Checking a proposed bound for six Pauli strings on five qubits

Each site has a spin ½ with Pauli matrices X, Y, Z, and a string is a product of these. A bound on the lowest eigenvalue E₀ is claimed by adding the numbered lines. Is the proof sound, and is the claim true?
  (a) H = Z₁ + Z₂ + X₂Z₄ + Z₁X₂Z₅ − Y₁X₂Y₅ − Z₂Z₃Z₅
    (1) Z₁ − Y₁X₂Y₅ ≥ −1, as when one string is ±1 the rest have mean 0
    (2) Z₂ + X₂Z₄ ≥ −1, as when one string is ±1 the rest have mean 0
    (3) Z₁X₂Z₅ − Z₂Z₃Z₅ ≥ −√2, as these anticommute
    Claim: E₀ ≥ −2 − √2
  (b) H = −2Z₁ + 3Z₂ − X₂Z₄ − Z₁X₂Z₅ + Y₁X₂Y₅ − 2Z₂Z₃Z₅
    (1) −2Z₁ + Y₁X₂Y₅ ≥ −√5, as these anticommute
    (2) 3Z₂ − X₂Z₄ ≥ −√10, as these anticommute
    (3) −Z₁X₂Z₅ − 2Z₂Z₃Z₅ ≥ −√5, as these anticommute
    Claim: E₀ ≥ −2√5 − √10
  (c) H = Z₁ + 3Z₂ − 2X₂Z₄ − Z₁X₂Z₅ + 2Y₁X₂Y₅ + Z₂Z₃Z₅
    (1) Z₁ + 2Y₁X₂Y₅ ≥ −√5, as these anticommute
    (2) 3Z₂ − 2X₂Z₄ ≥ −√13, as these anticommute
    (3) −Z₁X₂Z₅ + Z₂Z₃Z₅ ≥ −√2, as these anticommute
    Claim: E₀ ≥ −√2 − √5 − √13
  (d) H = 2Z₁ + 4Z₂ + X₂Z₄ + 3Z₁X₂Z₅ + 3Y₁X₂Y₅ − 3Z₂Z₃Z₅
    (1) 2Z₁ + 3Y₁X₂Y₅ ≥ −3, as when one string is ±1 the rest have mean 0
    (2) 4Z₂ + 3Z₁X₂Z₅ ≥ −4, as when one string is ±1 the rest have mean 0
    (3) X₂Z₄ − 3Z₂Z₃Z₅ ≥ −√10, as these anticommute
    Claim: E₀ ≥ −7 − √10

Proved bounds are rounded outwards (lower ones down, upper ones up). Percentages come from the rounded numbers as printed.

(a) Line by line:
(1) (Z₁ − Y₁X₂Y₅)² = 2, so the minimum is −√2, not −1. It is reached where no one string is ±1.
(2) (Z₂ + X₂Z₄)² = 2, so the minimum is −√2, not −1. It is reached where no one string is ±1.
(3) (Z₁X₂Z₅ − Z₂Z₃Z₅)² = 2, so the minimum is −√2.
The left sides add up to H. With lines (1) and (2) corrected, the argument proves only E₀ ≥ −√2 − √2 − √2 = −3√2 ≥ −4.2427, against the claimed −2 − √2 ≈ −3.4142.

For an upper bound, take these blocks side by side (unnormalized, with Z = 1 on ↑):
  2|↑↑↑⟩ − |↑↓↑⟩ + 3|↓↑↓⟩ − 7|↓↓↓⟩ on sites 1, 2 and 5, with ⟨Z₁⟩ = −53/63, ⟨X₂⟩ = ⟨Z₁X₂Z₅⟩ = −46/63, ⟨Z₂⟩ = −37/63, ⟨Z₂Z₅⟩ = 43/63, ⟨Y₁X₂Y₅⟩ = 34/63
  |↑⟩ on site 3, with ⟨Z₃⟩ = 1
  |↑⟩ on site 4, with ⟨Z₄⟩ = 1
A term's mean is the product of its parts' means in the blocks. This gives ⟨H⟩ = −53/63 − 37/63 − 46/63 − 46/63 − 34/63 − 43/63 = −37/9 ≤ −4.1111. That is below the claimed bound, so the claim is false.

Hence −4.2427 ≤ E₀ ≤ −4.1111, a gap of 3.2% of the trial energy's depth below the spectrum's mean (at 0). Numerically (uncertified) E₀ ≈ −4.1230, so the lower bound has 91% of the slack.

(b) Line by line:
(1) (−2Z₁ + Y₁X₂Y₅)² = 5, so the minimum is −√5.
(2) (3Z₂ − X₂Z₄)² = 10, so the minimum is −√10.
(3) (−Z₁X₂Z₅ − 2Z₂Z₃Z₅)² = 5, so the minimum is −√5.
The left sides add up to H. So the proof is sound, and E₀ ≥ −2√5 − √10 ≥ −7.6345.

For an upper bound, take these blocks side by side:
  |↑↑⟩ on sites 1 and 5, with ⟨Z₁⟩ = ⟨Z₅⟩ = ⟨Z₁Z₅⟩ = 1, ⟨Y₁Y₅⟩ = 0
  |↑↓⟩ + 5|↓↓⟩ on sites 2 and 3, with ⟨X₂⟩ = 5/13, ⟨Z₂⟩ = −12/13, ⟨Z₂Z₃⟩ = 12/13
  |↑⟩ on site 4, with ⟨Z₄⟩ = 1
This gives ⟨H⟩ = −2 + 3·(−12/13) − 5/13 − 5/13 − 2·(12/13) = −96/13 ≤ −7.3846.

Hence −7.6345 ≤ E₀ ≤ −7.3846, a gap of 3.4% of the trial energy's depth below the spectrum's mean (at 0). Numerically E₀ ≈ −7.4946, so the lower bound has 56% of the slack.

(c) Line by line:
(1) (Z₁ + 2Y₁X₂Y₅)² = 5, so the minimum is −√5.
(2) (3Z₂ − 2X₂Z₄)² = 13, so the minimum is −√13.
(3) (−Z₁X₂Z₅ + Z₂Z₃Z₅)² = 2, so the minimum is −√2.
The left sides add up to H. So the proof is sound, and E₀ ≥ −√2 − √5 − √13 ≥ −7.2559.

For an upper bound, take these blocks side by side:
  |↑↑↑⟩ + |↑↓↑⟩ + |↓↑↓⟩ + 3|↓↓↓⟩ on sites 1, 2 and 5, with ⟨Z₁⟩ = ⟨Z₂⟩ = ⟨Y₁X₂Y₅⟩ = −2/3, ⟨X₂⟩ = ⟨Z₂Z₅⟩ = ⟨Z₁X₂Z₅⟩ = 2/3
  |↓⟩ on site 3, with ⟨Z₃⟩ = −1
  |↑⟩ on site 4, with ⟨Z₄⟩ = 1
This gives ⟨H⟩ = −2/3 + 3·(−2/3) − 2·(2/3) − 2/3 + 2·(−2/3) + (2/3)·(−1) = −20/3 ≤ −6.6666.

Hence −7.2559 ≤ E₀ ≤ −6.6666, a gap of 8.8% of the trial energy's depth below the spectrum's mean (at 0). Numerically E₀ ≈ −6.6933, so the lower bound has 95% of the slack.

(d) Line by line:
(1) (2Z₁ + 3Y₁X₂Y₅)² = 13, so the minimum is −√13, not −3. It is reached where no one string is ±1.
(2) (4Z₂ + 3Z₁X₂Z₅)² = 25, so the minimum is −5, not −4. It is reached where no one string is ±1.
(3) (X₂Z₄ − 3Z₂Z₃Z₅)² = 10, so the minimum is −√10.
The left sides add up to H. With lines (1) and (2) corrected, the argument proves only E₀ ≥ −√13 − 5 − √10 = −5 − √10 − √13 ≥ −11.7679, against the claimed −7 − √10 ≈ −10.1623.

For an upper bound, take these blocks side by side:
  2|↑↑↓⟩ + |↑↓↓⟩ − 2|↓↑↑⟩ − 7|↓↓↑⟩ on sites 1, 2 and 5, with ⟨Z₁⟩ = ⟨Z₂Z₅⟩ = −24/29, ⟨X₂⟩ = 16/29, ⟨Z₂⟩ = −21/29, ⟨Y₁X₂Y₅⟩ = ⟨Z₁X₂Z₅⟩ = −16/29
  |↓⟩ on site 3, with ⟨Z₃⟩ = −1
  |↓⟩ on site 4, with ⟨Z₄⟩ = −1
This gives ⟨H⟩ = 2·(−24/29) + 4·(−21/29) + (16/29)·(−1) + 3·(−16/29) + 3·(−16/29) − 3·(−24/29)·(−1) = −316/29 ≤ −10.8965. That is below the claimed bound, so the claim is false.

Hence −11.7679 ≤ E₀ ≤ −10.8965, a gap of 8.0% of the trial energy's depth below the spectrum's mean (at 0). Numerically E₀ ≈ −10.9093, so the lower bound has 99% of the slack.